Delsarte–Yudin bounds for 132 axes on ℝP⁶ with the long-range repulsion −r^(3/2)

N = 132 undirected axes in ℝ⁷ act as classical particles. Two at an angle θ have the distance r = sin θ. The energy E sums −r^(3/2) over all 8646 pairs, and E₀ is its minimum.

Bounds are rounded outwards (lower ones down, upper ones up). Gaps come from the printed bounds.

With t = cos²θ, a pair has f(t) = −(1 − t)^(3/4). The zonal polynomials of ℝP⁶ are P₁ = (7t − 1)/6, P₂ = (33t² − 18t + 1)/16, P₃ = (143t³ − 143t² + 33t − 1)/32, P₄ = (4199t⁴ − 6188t³ + 2730t² − 364t + 7)/384, … By the addition theorem, each structure factor S_k = 1 + (1/66) Σ_pairs P_k(t) is a sum of squares. For h = Σ c_k P_k,
E = 8712 c₀ − 66 h(1) + Σ_pairs (f − h) + 66 Σ_(k≥1) c_k S_k,
so E₀ ≥ 8712 c₀ − 66 h(1) if h ≤ f and c₁, c₂, … ≥ 0.

Where should h touch f? The uniform moments are ⟨t^j⟩ = 1/7, 1/21, 5/231, 5/429, … If S₁ to S_m vanished, a particle's 131 partners would have Σ t^j = 132⟨t^j⟩ − 1 = 125/7, 37/7, 13/7, 7/13, … up to j = m. Rule m, the Gauss or Radau quadrature for these sums, puts w partners at each root t of a polynomial. As f's derivatives are nonnegative, its Hermite interpolant there is an h ≤ f. Each has c_k ≥ 0, and proves E₀ ≥ 66 Σ w f. The last column is the rule's own 1 + Σ w P_(m+1)(t), which no real configuration can make negative. All entries are calculated from the unrounded t and w.
m | polynomial | t (w) | f(t) | lower bound | S_(m+1)
1 | 917t − 125 | 0.136 (131) | −0.8959 | −7746.1 | −5.9
2 | t(125t − 37) | 0 (70.67), 0.296 (60.33) | −1.000, −0.7686 | −7724.50 | −1.3
3 | 143t² − 57t + 2 | 0.039 (91.22), 0.360 (39.78) | −0.9707, −0.7158 | −7723.307 | 1.4
At m = 4, the rule has a root outside (0, 1). Rule 3 has S₅ = 1.9, S₆ = −0.29, S₇ = 1.7, S₈ = 0.86, S₉ = 1.0.

For an explicit h of degree 3, round the nodes to 0.05, 0.05, 0.35, 0.35 (doubled where h is tangent). Calculated unrounded and shown to 7 decimals, f's divided differences are
order 0: −0.9622606, −0.9622606, −0.7239107, −0.7239107
order 1: 0.7596794, 0.7944995, 0.8352816
order 2: 0.1160671, 0.1359402
order 3: 0.0662438
h = −0.9622606 + 0.7596794(t − 0.05) + 0.1160671(t − 0.05)² + 0.0662438(t − 0.05)²(t − 0.35)
= −1.0000124 + 0.7505569t + 0.0862574t² + 0.0662438t³
= −0.8872486 + 0.7015305 P₁ + 0.07394 P₂ + 0.0148238 P₃.
Here f − h = (t − 0.05)²(t − 0.35)² f⁽⁴⁾(ξ)/24 ≥ 0, h(1) = −0.0969543 and E₀ ≥ −7723.32.

Rule 3 violates S₆ ≥ 0. Linear programs go further, with h ≤ f proved in interval arithmetic.
degree | k > 3 held at S_k ≈ 0 | nearest shells t (w) with w ≥ 0.01, uncertified | lower bound | next S_k ≤ −0.002 (k ≤ 16) | seconds
6 | 6 | 0 (19.57), 0.053 (72.98), 0.363 (38.44) | −7723.293 | – | 0.04

The best of 63 numerical descents has, numerically, 132 inequivalent sites, with t from 0 to 0.509. Its verified energy gives −7723.293 ≤ E₀ ≤ −7723.189. Random positions average −7669.73, so the correlation energy (the amount that the upper bound saves) is 53.46. Relative to the correlation energy, the gap is 43% at degree 1, 2.5% at 2, 0.22% at 3 and 0.19% at 6.

Of the remaining gap of 0.104, Σ (f − h) supplies 52.8% (all shares are uncertified, and from unrounded values). Here the trial's pairs are assigned to the relaxed optimum's nearest shell in t:
r | partners, relaxed | partners, trial | share of gap
0.798 | 38.4 | 38.42 | 43.1%
0.973 | 73.0 | 46.68 | 9.1%
1.000 | 19.6 | 45.89 | 0.6%
The S_k supply 47.2%. Forbidding P_k at degree 6 adds the last column to the relative gap. A 0 means zero within the solvers' tolerance.
k | c_k | relaxed S_k | trial S_k | share of gap | loss
1 | 0.702 | 0 | 5.0×10⁻⁸ | under 0.1% | 1400%
2 | 0.0744 | 0 | 0.00014 | 0.7% | 38%
3 | 0.0152 | 0 | 0.0084 | 8.2% | 1.9%
4 | 0 | 1.5 | 1.7 | 0% | 0
5 | 0 | 1.8 | 1.1 | 0% | 0
6 | 0.000790 | 0 | 0.75 | 38.3% | 0.027%

No slack term can exceed the gap, so a ground state has S₁ ≤ 0.104/(66c₁) ≤ 0.0023.